Torsional levels of isopropyl azide

Let φ be the H–C–N–N dihedral angle of isopropyl azide (SMILES CC(C)N=[N+]=[N-]). In cm⁻¹, on 2π-periodic functions,

H = −(d/dφ)F(d/dφ) + V, F = 1.05 − 0.03 cos φ − 0.15 cos 2φ + 0.03 cos 3φ,
V = 244 − 74 cos φ − 44 cos 2φ + 231 cos 3φ − 8 cos 4φ + 8 cos 5φ.

V was fitted to MP2/def2-TZVP energies along a relaxed scan (rms error 8 cm⁻¹), and F to the inverse reduced moment of inertia; the rounded numbers define H. Let E₀ < E₁ < … be the levels whose states are even in φ. Bound the ground level E₀ and the spacings above it, and find what they prove about the shape of isopropyl azide. All claims are about this model, not about experiment.

Bounds, including derived ones, the tabulated min U and any figure marked "at least", are rounded outwards (lower ones down, upper ones up). Percentages come from the printed numbers.

Between 0° and 180°, V peaks at 0° (357.0) and 121° (534.6). The well at 56° has V = 0.226 and V″ = 1879.26, so its harmonic quantum is √(2·1.05765·1879.26) = 63.049 and its harmonic ground level 31.751. The well at 180° has V = 27.000 and V″ = 2509.00, so its harmonic quantum is √(2·0.900000·2509.00) = 67.203 and its harmonic ground level 60.602.

For any S(φ), Barta's inequality with exp S gives E₀ ≥ min U, where U = V − (FS′)′ − FS′². A cosine series S makes U a polynomial in cos φ, whose minimum is checked by Sturm's theorem.

S = 7.4 cos φ − 3 cos 2φ gives U ≈ 193.0 − 17.2 cos φ − 22.2 cos 2φ + 177.6 cos 3φ + 12.4 cos 4φ + 11.0 cos 5φ − 2.0 cos 6φ + 0.3 cos 7φ, with the minima 9.0 at 55° and 9.5 at 180°.

S = −1.609 cos φ + 2.246 cos 2φ − 3.7 cos 3φ gives a U with the minima 29.47 at 50°, 29.48 at 66° and 29.62 at 159°.

S = 3.188 cos φ − 1.226 cos 2φ − 2.164 cos 3φ − 0.513 cos 4φ gives a U with the minima 29.85 at 49°, 29.87 at 64° and 29.86 at 180°.

cosines in S | best min U found | distance to the upper bound 31.183129, relative to the zero-point energy 31.0 | time
1 | 0.2 | 99.9% | 50 ms
2 | 9.0 | 72% | 90 ms
3 | 29.4 | 5.8% | 100 ms
4 | 29.8 | 4.5% | 200 ms
6 | 31.03 | 0.49% | 300 ms
8 | 31.142 | 0.13% | 500 ms
12 | 31.1795 | 0.012% | 1.3 s

Excited levels need another argument. Keep cos mφ for m ≤ M. Within the omitted waves H ≥ 0.9m², and only the first 5 of them couple back, so a finite matrix bounds every level from below. That floor passes E₁ only from m ≈ √(60.30/0.9) = 8.2. The upper ends are Ritz values, and the results after this table use M = 32. Rows that would repeat the one above are left out.

M | E₀ | E₁ | time
4 | [−46, 59] | [−29, 111] | 7 ms
8 | [−3, 37] | [10, 69] | 8 ms
12 | [29.6, 31.7] | [54.8, 61.3] | 10 ms
16 | [31.167, 31.194] | [60.19, 60.37] | 10 ms
20 | [31.18307, 31.18319] | [60.2995, 60.3035] | 20 ms
24 | [31.183127, 31.183129] | [60.301482, 60.301544] | 20 ms
28 | [31.183128, 31.183129] | [60.301507, 60.301508] | 30 ms

In this table Barta's bound with 4 cosines is passed at M = 16. The lowest harmonic level, 31.751, is too high by at least 0.56.

With E₁ in [60.301507, 60.301508], the spacing E₁ − E₀ is 29.118 to 29.119. The same truncation works in the other sector, where the bounds are subtracted before rounding. Among sin mφ, the lowest level is 1.73×10⁻⁸ to 1.85×10⁻⁸ above E₀. E₀ is about 325.8 below the lowest peak, at 0°.

Which levels belong to the well at 180°? A Ritz vector's residual, over the certified distance to the neighbouring levels, bounds the error in any probability (Davis–Kahan), here by 7×10⁻⁵. The weights from 121° to 180°, with its symmetric images, are:

level | energy | weight
E₀ | [31.183128, 31.183129] | ≤ 0.001
E₁ | [60.301507, 60.301508] | ≥ 0.999

So E₁ is the first of these levels to lie mostly in that range, and it is below the well's rim, 534.6. That conformer of isopropyl azide is 29.118 to 29.119 cm⁻¹ above the ground level. Against the well at 56°, the minima alone would say 26.77, and the harmonic levels 28.85.

Gaps and ratios use the printed bounds unless stated. Intermediate decimals and uncertified values are each rounded from full precision, but the harmonic levels and the differences between wells use the printed ones.